From density inequalities to an energy bound: Fm⁵⁺

The fermium ion Fm⁵⁺ has 95 electrons and a fixed nucleus, with H = Σᵢ(−½∇ᵢ² − 100/rᵢ) + W (continuum, nonrelativistic, atomic units), where W sums 1/rᵢⱼ over 4465 pairs. A state with density ρ has kinetic energy T ≥ K∫ρ^(5/3) with K = 2.235 (Lieb–Thirring, with Frank, Hundertmark, Jex and Nam's constant), and ⟨W⟩ ≥ D(ρ) − C∫ρ^(4/3) with C = 1.68 (Lieb–Oxford), where D is the Hartree energy. Use them to bound Fm⁵⁺'s lowest energy E.

Bounds are rounded outwards (lower ones down, upper ones up). Gaps and percentages come from the printed numbers.

The Hartree–Fock determinant [Rn] 5f⁹ ⁶H° gives E ≤ −31276. It has T = 31277 against K∫ρ^(5/3) = 23301, and a repulsion 493 below its Hartree energy against the allowance C∫ρ^(4/3) = 1082 (ρ spherically averaged). So Lieb–Thirring gives away 7976, or 26% of T, and Lieb–Oxford 589.

Without W, Lieb–Thirring gives E ≥ −1.471 × 100² × 95^(1/3) ≥ −67121, where the exact shells give −100²(2/2 + 8/8 + 18/18 + 32/32 + 35/50) ≥ −47000. To keep W, use D(ρ) ≥ ∫Vρ − D(σ), which drops D(ρ − σ) ≥ 0. Here σ is a sum of Gaussians of charges q and radii a, with the potential V = Σq erf(r/a)/r. Then E ≥ 95μ − D(σ) + ∫min[Kρ^(5/3) − Cρ^(4/3) − (100/r − V + μ)ρ], minimized over ρ at each point. With (q, a) = (2.5, 0.01), (13.7, 0.049), (36.1, 0.16), (41.3, 0.5) and μ = −4.3, E ≥ −47265. That is still 265 below the bare shells.

Instead, apply Lieb–Thirring only to a share ε of T, just to tame the concave term, and keep the rest exact. As f(ρ) = εKρ^(5/3) − Cρ^(4/3) ≥ −C²ρ/(4εK), that costs about εT + 95C²/(4εK) = 31277ε + 30.0/ε, which suggests ε ≈ 0.031. The full bound is best at ε = 0.03, which leaves 95 electrons in h = −0.485∇² − 100/r + V − C²/(0.12K), a shift of about 10.5. Then (q, a) = (1.2, 0.0085), (5.2, 0.034), (15.5, 0.091), (37.2, 0.25), (34.5, 0.78) gives D(σ) ≤ 11989.52 (the unrounded sum of self-energies near 67.6, 317, 1053, 2208, 609 and cross terms near 201, 230, 201, 59.9, 936, 865, 259, 2446, 768, 1768) and, per electron, the lower bounds 1s² −4505.79, 2s² −800.06, 2p⁶ −775.72, 3s² −214.97, 3p⁶ −202.98, 3d¹⁰ −180.55, 4s² −64.93, 4p⁶ −59.32, 4d¹⁰ −48.84, 4f¹⁴ −34.31, 5s² −23.99, 5p⁶ −21.71, 5d¹⁰ −17.67, 6s² −13.91, 6p⁶ −13.31, 5f⁹ −12.95, so E ≥ −20753.03 − 11989.52 ≥ −32743.

A better line under f is a tangent to its convex envelope g, taken at the local value of σ: f(ρ) ≥ g(σ) + g′(σ)(ρ − σ). For ε = 0.045, g = f above ρ = (C/(2εK))³ = 583, where the determinant has about 24 electrons. Now h = −0.4775∇² − 100/r + V + g′(σ), with (q, a) = (0.15, 0.0044), (1.2, 0.01), (5.6, 0.036), (14.5, 0.093), (36.8, 0.24), (35.6, 0.77). The tables give its terms at a few radii (adding V's parts as rounded), and then its filled levels beside the unscreened ones.

r | σ | V | g′(σ)
0.01 | 105000 | 15 + 101 + 171 + 175 + 173 + 52 = 687 | 267
0.03 | 14200 | 5 + 40 + 142 + 170 + 172 + 52 = 581 | 44.1
0.1 | 1440 | 1 + 12 + 56 + 126 + 164 + 52 = 411 | −3.92
0.3 | 112 | 0.5 + 4.0 + 18.7 + 48.3 + 113.2 + 49.6 = 234.3 | −7.02
1 | 2.59 | 0.1 + 1.2 + 5.6 + 14.5 + 36.8 + 33.2 = 91.4 | −7.02
3 | under 0.001 | 0.05 + 0.40 + 1.87 + 4.83 + 12.27 + 11.87 = 31.29 | −7.02

subshell | electrons | −100²/(1.91n²) | determinant's orbital energy | level ≥
1s | 2 | −5236 | −4420 | −4335.43
2s | 2 | −1309 | −789 | −776.88
2p | 6 | −1309 | −765 | −755.60
3s | 2 | −582 | −209 | −208.31
3p | 6 | −582 | −197 | −197.60
3d | 10 | −582 | −175 | −177.27
4s | 2 | −327 | −58.4 | −60.83
4p | 6 | −327 | −52.6 | −55.59
4d | 10 | −327 | −41.9 | −45.59
4f | 14 | −327 | −26.8 | −31.44
5s | 2 | −209 | −15.4 | −20.29
5p | 6 | −209 | −13.0 | −18.11
5d | 10 | −209 | −8.54 | −14.16
6s | 2 | −145 | −3.98 | −10.25
6p | 6 | −145 | −3.13 | −9.68
5f | 9 | −209 | −3.38 | −9.42

With D(σ) ≤ 12096.32 (the unrounded sum of self-energies near 2.04, 57.4, 348, 902, 2251, 657 and cross terms near 18.6, 26.1, 26.4, 25.9, 7.83, 203, 210, 207, 62.6, 919, 958, 292, 2339, 751, 1833) and ∫[σg′(σ) − g(σ)] ≤ 413.14, E ≥ −19938.60 − 12096.32 − 413.14 ≥ −32449. Other shares, with σ refitted, give:

ε | constant shift: E ≥ | tangent: E ≥ | gain
0.01 | −34101 | −34091 | 10
0.02 | −32918 | −32837 | 81
0.09 | −34169 | −32680 | 1489
0.2 | −38638 | −33622 | 5016

Evaluating each step in the determinant splits the gap (uncertified):

step | constant, ε = 0.03 | tangent, ε = 0.045
Lieb–Oxford | 589 | 589
Lieb–Thirring on εT | 239 | 359
replacing f by a line | 617 | 208
D(ρ − σ) | 2 | 3
the rest (orbital relaxation, mesh and rounding) | 20 | 14

The pointwise, constant and tangent bounds miss the determinant by 51%, 4.7% and 3.8% of its energy. In the last, Lieb–Oxford causes 50% of the gap. The bound −32449 closes 93% of the bare shells' gap. Onsager's smearing, which needs no share of T, gives the best bound, E ≥ −31757. The pointwise, constant and tangent bounds took 0.9, 2 and 11 seconds, but the constant one started from the σ of Onsager's bound, which took 11.